Handy–Bessis bounds for the well 0.25x⁶ + x⁵ + 3x

A particle on the whole line has H = p² + V, with V = 0.25x⁶ + x⁵ + 3x and ħ = 2m = 1. Bound the lowest level, E₀.

Bounds, including derived ones, are rounded outwards (lower ones down, upper ones up). Widths come from the printed numbers.

The lowest state has no node, so μₜ = ∫xᵗψ dx are the moments of a positive measure. For a test function h, (H − E)h = R with
  R = −h″ + (0.25x⁶ + x⁵ + 3x − E)h.
At E = E₀, ∫Rψ dx = 0. Taking h = xᵗ gives
  0.25μₜ₊₆ + μₜ₊₅ + 3μₜ₊₁ − Eμₜ − t(t − 1)μₜ₋₂ = 0
With μ₀ = 1, in terms of E, μ₁, μ₂, μ₃, μ₄ and μ₅,
  μ₆ = 4E − 12μ₁ − 4μ₅
  μ₇ = −16E + 48μ₁ + 4Eμ₁ − 12μ₂ + 16μ₅
  μ₈ = 8 + 64E − 192μ₁ − 16Eμ₁ + 48μ₂ + 4Eμ₂ − 12μ₃ − 64μ₅
  μ₉ = −32 − 256E + 792μ₁ + 64Eμ₁ − 192μ₂ − 16Eμ₂ + 48μ₃ + 4Eμ₃ − 12μ₄ + 256μ₅

Their Hankel matrix must be positive. For instance,
  μ₄μ₆ − μ₅² = 4Eμ₄ − 12μ₁μ₄ − 4μ₄μ₅ − μ₅² ≥ 0
Where that fails, some h has R > 0, which the integral above forbids at E₀. At E = −75,
  h = x⁴ + 13x³ + 62x² + 128.5x + 98.15
  h″ = 12x² + 78x + 124
  R = 0.25x¹⁰ + 4.25x⁹ + 28.5x⁸ + 94.125x⁷ + 153.0375x⁶ + 101.15x⁵ + 114x⁴ + 1161x³ + 5023.5x² + 9853.95x + 7237.25
R is positive, with minimum 0.19 at x ≈ −3.36. As h > 0 too, the local energy E + R/h exceeds E, and E₀ > −75 (Barta).
At E = −60,
  h = x⁶ + 20x⁵ + 164x⁴ + 705.5x³ + 1679.7x² + 2100.9x + 1080.54
  h″ = 30x⁴ + 400x³ + 1968x² + 4233x + 3359.4
  R = 0.25x¹² + 6x¹¹ + 61x¹⁰ + 340.375x⁹ + 1125.425x⁸ + 2207.925x⁷ + 2491.035x⁶ + 2772.54x⁵ + 11926.5x⁴ + 46969.1x³ + 105116.7x² + 125062.62x + 61473
R is positive, with minimum 0.072 at x ≈ −3.73. Here h changes sign at x ≈ −3.86 and −2.73. Kept only where h < 0, so that hR < 0, the test function is a trial state of energy below E, so E₀ < −60.
The table has the best bounds found as more moments are used, each with an exactly checked h. Diagonalization guides the search for E. The interval's width is relative to the first excitation energy, E₁ − E₀ ≈ 18.0.

moments up to | matrix size | E₀ | width | seconds
x⁶ | 4 | ≥ −78.7 | — | 0.01
x⁸ | 5 | ≥ −78.7 | — | 0.02
x¹⁰ | 6 | ≥ −72.9 | — | 0.03
x¹² | 7 | [−72.4, −62.8] | 0.53 | 0.04
x¹⁴ | 8 | [−70.7, −66.6] | 0.23 | 0.04
x¹⁶ | 9 | [−69.7, −67.6] | 0.12 | 0.05
x²⁰ | 11 | [−69.19, −68.79] | 0.022 | 0.07
x²⁴ | 13 | [−69.10, −69.011] | 0.0049 | 0.1
x²⁸ | 15 | [−69.047, −69.026] | 0.0012 | 0.1
x³² | 17 | [−69.0400, −69.0350] | 2.8×10⁻⁴ | 0.2
x⁴⁰ | 21 | [−69.03799, −69.03770] | 1.6×10⁻⁵ | 0.4

Any positive factor may multiply both the measure and the test function, which changes the recursion. With moments up to x²⁰, and factors scaled to the diagonalized state's size:

factor | E₀ | width
exp(−0.01x²) | [−69.20, −68.80] | 0.022
exp(−0.02x²) | [−69.21, −68.81] | 0.022
exp(−0.06x²) | [−69.25, −68.85] | 0.022
exp(−0.0004x⁴) | [−69.19, −68.80] | 0.022
exp(−0.001x⁴) | [−69.20, −68.83] | 0.021
exp(−0.003x⁴) | [−69.21, −68.89] | 0.018

With the factor exp(−0.003x⁴),
  R = −h″ + 0.024x³h′ + (0.249856x⁶ + x⁵ + 0.036x² + 3x − E)h
  0.249856μₜ₊₆ + μₜ₊₅ + 0.012(2t + 3)μₜ₊₂ + 3μₜ₊₁ − Eμₜ − t(t − 1)μₜ₋₂ = 0
At E = −73,
  h = x⁶ + 10x⁵ + 30x⁴ + 40x³ + 220x² + 873x + 998.7
  h′ = 6x⁵ + 50x⁴ + 120x³ + 120x² + 440x + 873
  h″ = 30x⁴ + 200x³ + 360x² + 240x + 440
  R = 0.249856x¹² + 3.49856x¹¹ + 17.49568x¹⁰ + 39.99424x⁹ + 95.14832x⁸ + 442.684288x⁷ + 1229.4911872x⁶ + 1823.02x⁵ + 2298.48x⁴ + 3432.38x³ + 18354.9532x² + 66485.1x + 72465.1
R is positive, with minimum 0.29 at x ≈ −3.35. Also h > 0, so E₀ > −73.
At E = −67,
  h = x⁸ + 23x⁷ + 228.5x⁶ + 1281x⁵ + 4434.7x⁴ + 9716.6x³ + 13175.1x² + 10126.05x + 3385.93
  h′ = 8x⁷ + 161x⁶ + 1371x⁵ + 6405x⁴ + 17738.8x³ + 29149.8x² + 26350.2x + 10126.05
  h″ = 56x⁶ + 966x⁵ + 6855x⁴ + 25620x³ + 53216.4x² + 58299.6x + 26350.2
  R = 0.249856x¹⁴ + 6.746688x¹³ + 80.092096x¹² + 548.565536x¹¹ + 2389.2644032x¹⁰ + 6870.1428096x⁹ + 13185.6077856x⁸ + 18131.4903488x⁷ + 30653.92532608x⁶ + 102600.4228x⁵ + 320526.4084x⁴ + 665525.063x³ + 860015.34348x² + 630303.54x + 200507.11
R is positive, with minimum 0.11 at x ≈ −3.03. Here h changes sign at x ≈ −3.87 and −2.59, so E₀ < −67.

moments up to | E₀ with this factor | width | seconds
x⁶ | ≥ −78.5 | — | 0.01
x⁸ | [−78.1, 111.4] | 11 | 0.04
x¹⁰ | [−73.3, −14.1] | 3.3 | 0.05
x¹² | [−71.6, −61.3] | 0.57 | 0.05
x¹⁴ | [−70.9, −67.6] | 0.18 | 0.05
x¹⁶ | [−69.47, −67.8] | 0.093 | 0.06
x²⁰ | [−69.21, −68.89] | 0.018 | 0.08
x²⁴ | [−69.081, −69.014] | 0.0037 | 0.1
x²⁸ | [−69.0423, −69.027] | 8.5×10⁻⁴ | 0.2
x³² | [−69.0402, −69.0366] | 2.0×10⁻⁴ | 0.3
x⁴⁰ | [−69.03797, −69.03779] | 1.0×10⁻⁵ | 0.5

Let E* be the lowest level for V = 0.25x⁶ + x⁵ + 1.5x. With test functions exp(−0.003x⁴) h,
  R = −h″ + 0.024x³h′ + (0.249856x⁶ + x⁵ + 0.036x² + 1.5x − E)h
  0.249856μₜ₊₆ + μₜ₊₅ + 0.012(2t + 3)μₜ₊₂ + 1.5μₜ₊₁ − Eμₜ − t(t − 1)μₜ₋₂ = 0
  μ₆ = (31250E − 46875μ₁ − 1125μ₂ − 31250μ₅)/7808
  μ₇ = (−488281250E + 732421875μ₁ + 122000000Eμ₁ − 165421875μ₂ − 7320000μ₃ + 488281250μ₅)/30482432
At E = −70,
  h = x⁴ + 14x³ + 72x² + 161x + 132.6
  h′ = 4x³ + 42x² + 144x + 161
  h″ = 12x² + 84x + 144
  R = 0.249856x¹⁰ + 4.497984x⁹ + 31.989632x⁸ + 112.226816x⁷ + 194.2629056x⁶ + 135.612x⁵ + 97.048x⁴ + 1097.66x³ + 5274.2736x² + 11384.9x + 9138
R is positive, with minimum 0.14 at x ≈ −3.34. Also h > 0, so E* > −70.
At E = −53,
  h = x⁶ + 20x⁵ + 164x⁴ + 705x³ + 1675.5x² + 2089.5x + 1070.5
  h′ = 6x⁵ + 100x⁴ + 656x³ + 2115x² + 3351x + 2089.5
  h″ = 30x⁴ + 400x³ + 1968x² + 4230x + 3351
  R = 0.249856x¹² + 5.99712x¹¹ + 60.976384x¹⁰ + 340.14848x⁹ + 1123.813728x⁸ + 2202.194112x⁷ + 2461.618848x⁶ + 2452.64x⁵ + 9860.242x⁴ + 39603.62x³ + 90006.288x² + 108119.25x + 53385.5
R is positive, with minimum 0.13 at x ≈ −2.84. Here h changes sign at x ≈ −3.80 and −2.70, so E* < −53.
Moments up to x⁴⁰ put E* in [−64.11599, −64.11578], and E* − E₀ in [4.92180, 4.92219].